A moment bootstrap for the ionic Hubbard model on the Lieb lattice at n = 1

Spin-½ electrons move on an infinite two-dimensional lattice with sites A, B and C in each cell. Each cell's bonds, with the far end's cell offset in brackets, are A–B, A–C, B–A(1,0), C–A(0,1). Coordination numbers are 4 for A, and 2 for B and C.

  H = −Σ_bonds t T_ij + Σ_sites [(U/2) q_i² + ε q_i],

with T_ij = Σ_σ (c†_iσ c_jσ + h.c.) and q_i = n_i − 1. Here t = 1 and U = 10; ε = −1 on A; ε = 1 on B and C. There is n = 1 electron per site, and e is the ground-state energy per site. Which families of operators raise the lower bound on e most?

Bounds on e are rounded outwards (lower ones down, upper ones up). Gaps and percentages come from the rounded bounds.

For any operators O_a, the matrix ⟨O_a† O_b⟩ is positive semidefinite. The expectation values (moments) of a ground state averaged over the symmetries of H obey this. So the least energy of all symmetric moments that do, and that have the given density, is a lower bound, which a sum of squares certifies. Sites are named by position, so B10 is site B of cell (1,0). The equations of motion
  [c↑(A11), H] = −[c↑(B01) + c↑(C10) + c↑(A11) + c↑(B11) + c↑(C11)] + 10(n↓(A11) − ½) c↑(A11),
  [c↑(B00), H] = −[c↑(A00) + c↑(A10)] + c↑(B00) + 10(n↓(B00) − ½) c↑(B00)
suggest which O to try.

Positive density matrices on single bonds, kept throughout, give e ≥ −1.1553. At that optimum the amplitudes g = ⟨c†_i↑ c_j↑⟩ around site A have Σg² = 4 × 0.3648² ≈ 0.532, above Pauli's limit ⟨n↑⟩(1 − ⟨n↑⟩) = 0.500 × 0.500 ≈ 0.250. Operators are taken from windows: those of radius 0 to 5, counted in bonds, around the site B00 hold 1, 3, 9, 15, 31 and 41 sites. Taking as O every c_i and c†_i in the largest window gives −0.9736. That optimum has Σg² = 4 × 0.2402² ≈ 0.231. The site is empty, spin up, spin down or doubly occupied with probabilities 0.031, 0.469, 0.469 and 0.031, for which Cauchy–Schwarz allows 0.469(√0.031 + √0.031)² ≈ 0.058, so no state has these moments. Adding b_iσ = (2n_i,−σ − 1)c_iσ gives −0.4693. With windows of radius 0, 1, 2, 3 and 5 this bound is −1.1553, −0.7267, −0.4733, −0.4696 and −0.4693.

Upper bounds come from trial states. Uncorrelated sites, filled at random so as to minimize just the on-site terms, have energy 0. A Hartree–Fock state (local spins up to 0.48, a net spin of 0.17 per site) gives e ≤ −0.2701. Separate strips holding 15/16 of the bonds, in matrix-product states of bond dimension 120, give e ≤ −0.2889. A gap is the distance from a lower bound to −0.2889, relative to the energy 0.2889 gained over the uncorrelated sites.

Each round now tries every remaining family and keeps the best. One-site operators fill the window of radius 3, and the others that of radius 2, which has 8 bonds. Here a pair i, j is a bond; l is two bonds from i; S is the spin. Adjoints and all spin components are included. The 4-site ρ is the density matrix of the sites B01 C10 A11 B11. A ground state also has ⟨[H, O]⟩ = 0, which is tried for number-conserving O of low degree whose equation needs no new moments. Trials above a size limit were skipped. Each entry is the rise of the rounded lower bound, in percent of the distance 0.1804 from −0.4693 to the upper bound, and 0 stands for anything under 0.05.
family | new moments at first | round 1 | round 2 | round 3 | round 4 | round 5 | round 6
{n_i, n_i², S_i, c†_i c_j} | 154 | 0 | 0 | 0 | 0 | 0 | 0
{c_i c_i, c_i c_j} | 51 | 0 | 0 | 0 | 0 | 0.2 | 0.1
q_i c_j | 173 | 15.0 | 0.4 | 0.4 | kept | kept | kept
S_i c_j | 194 | 52.8 | kept | kept | kept | kept | kept
c†_i c_j c_j | 173 | 2.4 | 0.5 | 0.3 | 1.9 | kept | kept
S_i S_j | 24 | 0 | 0 | 0 | 0 | 0 | 0
{c†_i b_j, b†_i b_j} | 213 | 0 | 0 | 0 | 0 | 0 | 0
S_i c_l | 352 | 15.1 | 9.5 | kept | kept | kept | kept
S_i S_l | 55 | 0 | 0 | 0 | 0 | 0 | 0
4-site ρ | 464 | 6.9 | 5.4 | 0.2 | 0.9 | not tried | not tried
⟨[H, O]⟩ = 0 | 0 | 0.1 | 0 | 0.1 | 0 | 0.9 | kept
Once q_i c_j is in, the gain from c†_i c_j c_j grows from 0.3% to 1.9%. Once c†_i c_j c_j is in, the gain from ⟨[H, O]⟩ = 0 grows from 0% to 0.9%. Most of what q_i c_j offered in round 1 is also supplied by S_i c_j.

In the ladder each row adds to those above it. The last columns are some uncertified means at one optimum. Sums and limits use their unrounded values.
added | moments | largest matrix | seconds for this solve alone | lower bound | gap | q_i² on A | q_i on A | q_i² on B and C | T_ij | S_i·S_j | Σg² | its Cauchy–Schwarz limit
bonds only | 14 | 4 | <0.1 | −1.1553 | 300% | 0.158 | 0.000 | 0.158 | 1.459 | −0.631 | 0.532 | 0.133
c_i | 58 | 41 | <0.1 | −0.9736 | 237% | 0.061 | 0.000 | 0.061 | 0.961 | −0.704 | 0.231 | 0.058
b_i | 164 | 82 | 0.3 | −0.4693 | 62% | 0.112 | 0.038 | 0.056 | 0.612 | −0.558 | 0.094 | 0.096
S_i c_j | 358 | 98 | 0.4 | −0.3741 | 29% | 0.101 | 0.035 | 0.056 | 0.530 | −0.322 | 0.070 | 0.088
S_i c_l | 807 | 124 | 1 | −0.3570 | 24% | 0.101 | 0.034 | 0.052 | 0.508 | −0.302 | 0.065 | 0.088
q_i c_j | 1070 | 140 | 3 | −0.3563 | 23% | 0.101 | 0.034 | 0.052 | 0.507 | −0.303 | 0.064 | 0.088
c†_i c_j c_j | 1367 | 156 | 4 | −0.3528 | 22% | 0.101 | 0.034 | 0.052 | 0.504 | −0.308 | 0.064 | 0.088
⟨[H, O]⟩ = 0 | 1367 | 156 | 6 | −0.3511 | 22% | 0.105 | 0.036 | 0.055 | 0.514 | −0.307 | 0.066 | 0.091
{c_i c_i, c_i c_j} | 1406 | 156 | 5 | −0.3509 | 21% | 0.105 | 0.035 | 0.055 | 0.514 | −0.308 | 0.066 | 0.091
A spin with four neighbours has Σ_j S_i·S_j ≥ −1.5. In the row 'b_i', site A holds a spin with probability 0.888, which allows −1.332, yet the sum is −2.232. The later rows respect this to 0.01 at that site.

From the bound −0.3509 after round 6, leaving out c_i costs 0.0811; S_i c_j costs 0.0453; b_i costs 0.0409; S_i c_l costs 0.0146; c†_i c_j c_j costs 0.0054; q_i c_j costs 0.0035; ⟨[H, O]⟩ = 0 costs 0.0015; {c_i c_i, c_i c_j} costs 0.0002.

The gap 0.0620 of the best bound splits among the terms of H by the difference of their uncertified means:
term | coefficient per site | mean in the bound | in the best trial state | part of the gap
q_i² on A | 5/3 | 0.1046 | 0.0799 | −0.041
q_i on A | −1/3 | 0.0355 | 0.0280 | 0.003
q_i² on B and C | 10/3 | 0.0551 | 0.0421 | −0.043
q_i on B and C | 2/3 | −0.0177 | −0.0140 | 0.002
T_ij | −4/3 | 0.5138 | 0.4078 | 0.141

Result: −0.3509 ≤ e ≤ −0.2889, a gap of 21%. The best mean-field energy found, −0.2701, is too high by 0.0188 to 0.0808.